The band edge of a layered potential

(a) A particle on the line has H = −d²/dx² + V (ħ²/2m = 1). V is periodic, and each period has layers of widths w = (1/2, 1/4, 1/4) and heights h = (0, 2, 1). Enclose the bottom E₀ of the spectrum.
(b) As in (a), with h = (0, 2, 3).
(c) As in (a), with h = (0, 2, 8).

Bounds are rounded outwards (lower ones down, upper ones up), the free gap is rounded down, and the rank-one test's sum is rounded up. Percentages come from the rounded numbers as printed.

(a) The bottom belongs to a periodic function, and H ≥ V + W′ − W² for any W. The mean of V is μ = (1/2 + 1/4) = 3/4, an upper bound. With W′ = μ − V, W passes the interfaces at 0, 3/8, 1/16, 0 plus a constant, so centring it gives E₀ ≥ 3/4 − (3/16)² = 183/256 > 0.714843.

On one period −d²/dx² ≥ Δ(1 − |1⟩⟨1|), with Δ ≤ 4π²/(Σw)², the free gap, and |1⟩ the normalized constant. By Cauchy–Schwarz, H ≥ E if E < Δ and Σw/(h + Δ − E) ≤ Σw/Δ. Here 4π² > 39 = Δ, and E = 183/250 passes the rank-one test: 125/9567 + 125/20134 + 125/19634 ≤ 0.02564066 ≤ 1/39. So E₀ ≥ 183/250 = 0.732.

For an upper bound let g be periodic with mean zero and g″ = V − μ, so that ∫Vg = −∫g′². At depth t in each layer, the first-order correction is
  g = 1/128 + 5t/32 − 3t²/8: ∫g′² = 13/2048, ∫g² = 77/491520
  g = −1/128 − 7t/32 + 5t²/8: ∫g′² = 37/12288, ∫g² = 17/131072
  g = −3/128 + 3t/32 + t²/8: ∫g′² = 49/12288, ∫g² = 27/655360
In all ∫g′² = 41/3072, ∫g² = 161/491520 and ∫(V − μ)g² = 9/163840. So 1 + g gives E₀ ≤ 3/4 + (−41/3072 + 9/163840)/(1 + 161/491520) < 0.736713.

So 0.732000 ≤ E₀ ≤ 0.736713, a gap of 35% of the depth below V's mean (0.0133). Numerically (uncertified) E₀ ≈ 0.7367120. On the same scale the lower bounds 0.714843 and 0.732000 miss it by 164% and 35%, and the upper bounds 0.750000 and 0.736713 by 100% and under 0.01%.

(b) The mean of V is μ = (1/2 + 3/4) = 5/4, an upper bound. With W′ = μ − V, W passes the interfaces at 0, 5/8, 7/16, 0 plus a constant, so centring it gives E₀ ≥ 5/4 − (5/16)² = 295/256 > 1.152343.

Here 4π² > 39 = Δ, and E = 241/200 passes the rank-one test: 100/7559 + 50/7959 + 50/8159 ≤ 0.0256397 ≤ 1/39. So E₀ ≥ 241/200 = 1.205.

At depth t in each layer, the first-order correction is
  g = −1/128 + 11t/32 − 5t²/8: ∫g′² = 103/6144, ∫g² = 41/98304
  g = 1/128 − 9t/32 + 3t²/8: ∫g′² = 39/4096, ∫g² = 93/655360
  g = −5/128 − 3t/32 + 7t²/8: ∫g′² = 97/12288, ∫g² = 569/1966080
In all ∫g′² = 35/1024, ∫g² = 139/163840 and ∫(V − μ)g² = 3/32768. So 1 + g gives E₀ ≤ 5/4 + (−35/1024 + 3/32768)/(1 + 139/163840) < 1.215941.

So 1.205000 ≤ E₀ ≤ 1.215941, a gap of 32% of the depth below V's mean (0.0341). Numerically (uncertified) E₀ ≈ 1.2159374. On the same scale the lower bounds 1.152343 and 1.205000 miss it by 186% and 32%, and the upper bounds 1.250000 and 1.215941 by 100% and 0.011%.

(c) The mean of V is μ = (1/2 + 2) = 5/2, an upper bound. With W′ = μ − V, W passes the interfaces at 0, 5/4, 11/8, 0 plus a constant, so centring it gives E₀ ≥ 5/2 − (11/16)² = 519/256 > 2.02734.

Here 4π² > 39 = Δ, and E = 56/25 passes the rank-one test: 25/1838 + 25/3876 + 25/4476 ≤ 0.0256371 ≤ 1/39. So E₀ ≥ 56/25 = 2.24.

At depth t in each layer, the first-order correction is
  g = −3/64 + 13t/16 − 5t²/4: ∫g′² = 127/1536, ∫g² = 49/24576
  g = 3/64 − 7t/16 − t²/4: ∫g′² = 193/3072, ∫g² = 181/491520
  g = −5/64 − 9t/16 + 11t²/4: ∫g′² = 133/3072, ∫g² = 1051/491520
In all ∫g′² = 145/768, ∫g² = 553/122880 and ∫(V − μ)g² = 27/4096. So 1 + g gives E₀ ≤ 5/2 + (−145/768 + 27/4096)/(1 + 553/122880) < 2.31861.

So 2.24000 ≤ E₀ ≤ 2.31861, a gap of 43% of the depth below V's mean (0.182). Numerically (uncertified) E₀ ≈ 2.318213. On the same scale the lower bounds 2.02734 and 2.24000 miss it by 160% and 43%, and the upper bounds 2.50000 and 2.31861 by 100% and 0.22%.